Thermal magnetization of the spin-½ transverse-field Ising ferromagnet on the diamond lattice at T = 5

The infinite diamond lattice has sites A and B in each cell (x,y,z). The bonds are A–B, A–B(−1,0,0), A–B(0,−1,0), A–B(0,0,−1) and their translates, where a bare letter means cell 0. Each site has Pauli matrices X, Y, Z, and H is the sum of −XᵢXⱼ over bonds and −4 Zᵢ over sites. Bound ⟨Z₁⟩, where spin 1 is on A, in any equilibrium state at temperature T = 5 that has all of H's symmetries.

Bounds are rounded outwards (lower ones down, upper ones up), unless marked "about". Gaps come from the printed numbers.

In equilibrium no local operator a can lower the free energy, which gives the energy–entropy balance ⟨a†[H,a]⟩/T ≥ ⟨a†a⟩ ln(⟨a†a⟩/⟨aa†⟩). The right side is convex, and so at least its tangent (1 + t)⟨a†a⟩ − c⟨aa†⟩ whenever c ≥ eᵗ.

Number the nearby sites 2 = B, 3 = B(−1,0,0), 4 = B(0,−1,0), 5 = B(0,0,−1), 6 = A(1,0,0), 7 = A(0,1,0), 8 = A(0,0,1). Then [H, X₁] = −8iY₁ and [H, Z₁] = 2iY₁X₂ + 2iY₁X₃ + 2iY₁X₄ + 2iY₁X₅, and so on. Symmetry, with complex conjugation, reduces the averages needed below to m₁ = ⟨Z₁⟩, m₂ = ⟨X₁X₂⟩, m₃ = ⟨Y₁Y₂⟩, m₄ = ⟨Z₁Z₂⟩, m₅ = ⟨X₂X₃⟩ and m₆ = ⟨Z₁X₂X₃⟩. Each inequality is scaled to whole numbers.

For a lower bound:
a = X₁X₂ + Y₁Y₂ + Z₁Z₂ has ⟨a†a⟩ = 3 − 2m₂ − 2m₃ − 2m₄, ⟨aa†⟩ = 3 − 2m₂ − 2m₃ − 2m₄ and ⟨a†[H,a]⟩ = 24m₂ − 24m₅, and with t = 0, c = 1 gives m₂ − m₅ ≥ 0.
a = Z₂ + iX₁Y₂ − iY₁X₂ − Z₁ has ⟨a†a⟩ = 4 + 4m₂ + 4m₃ − 4m₄, ⟨aa†⟩ = 4 − 4m₂ − 4m₃ − 4m₄ and ⟨a†[H,a]⟩ = 8 + 32m₂ + 8m₃ − 8m₄ + 24m₅, and with t = 1, c = 11/4 gives 23 − 63m₂ − 87m₃ − 23m₄ + 24m₅ ≥ 0.
a = X₂ + iY₂ − X₁ − iY₁ has ⟨a†a⟩ = 4 − 4m₁ − 2m₂ − 2m₃, ⟨aa†⟩ = 4 + 4m₁ − 2m₂ − 2m₃ and ⟨a†[H,a]⟩ = −32 + 28m₁ + 32m₂ + 16m₃ + 4m₄ − 12m₆, and with t = −1, c = 3/8 gives −98 + 142m₁ + 113m₂ + 49m₃ + 16m₄ − 48m₆ ≥ 0.
a = X₂ + iY₂ + Z₁X₂ + iZ₁Y₂ has ⟨a†a⟩ = 4 − 4m₄, ⟨aa†⟩ = 4 + 8m₁ + 4m₄ and ⟨a†[H,a]⟩ = −32 + 28m₂ + 4m₃ + 32m₄, and with t = −1, c = 3/8 gives −49 + 30m₁ + 56m₂ + 8m₃ + 79m₄ ≥ 0.
Stationarity, ⟨[H, X₁Y₂]⟩ = 0, gives m₁ − 4m₂ + 4m₃ + 3m₆ = 0.
Added with weights 353, 15, 11, 2, 186, these make −831 + 1808m₁ + 19m₂ − 6m₃ − 11m₄ + 7m₅ + 30m₆ ≥ 0. As no m exceeds 1 in size, m₁ ≥ 379/904, about 0.419.

For an upper bound:
a = X₂ − iY₂ has ⟨a†a⟩ = 2 + 2m₁, ⟨aa†⟩ = 2 − 2m₁ and ⟨a†[H,a]⟩ = 16 + 16m₁ + 8m₂, and with t = 2, c = 15/2 gives 61 − 89m₁ + 8m₂ ≥ 0.
As no m exceeds 1 in size, m₁ ≤ 69/89, about 0.775.

Imposing this for every a on k connected sites, at 12 equally spaced t up to ±2.2, with stationarity and positive density matrices on k + 1 sites, is a semidefinite program. Gaps are relative to the last interval's midpoint, 0.622.
k | shapes of k sites | unknown averages | m₁ ≥ | m₁ ≤ | gap | time
1 | 1 | 4 | 0.356 | 0.740 | 62% | 0.07 s
2 | 1 | 12 | 0.535 | 0.678 | 23% | 0.1 s
3 | 1 | 74 | 0.570 | 0.673 | 17% | 1 s

At k = 3, the range is [−0.983, 0.983] without the balance inequalities, [0.570, 0.982] with only the negative t, [0.381, 0.673] with only the positive t, and [0.562, 0.675] with four t up to ±1.8. Leaving out stationarity gives [0.544, 0.674]. At other temperatures, with the t spaced to suit, it is [0.192, 0.201] at T = 20, [0.357, 0.389] at T = 10, [0.724, 0.918] at T = 5/2 and [0.819, 0.981] at T = 5/4.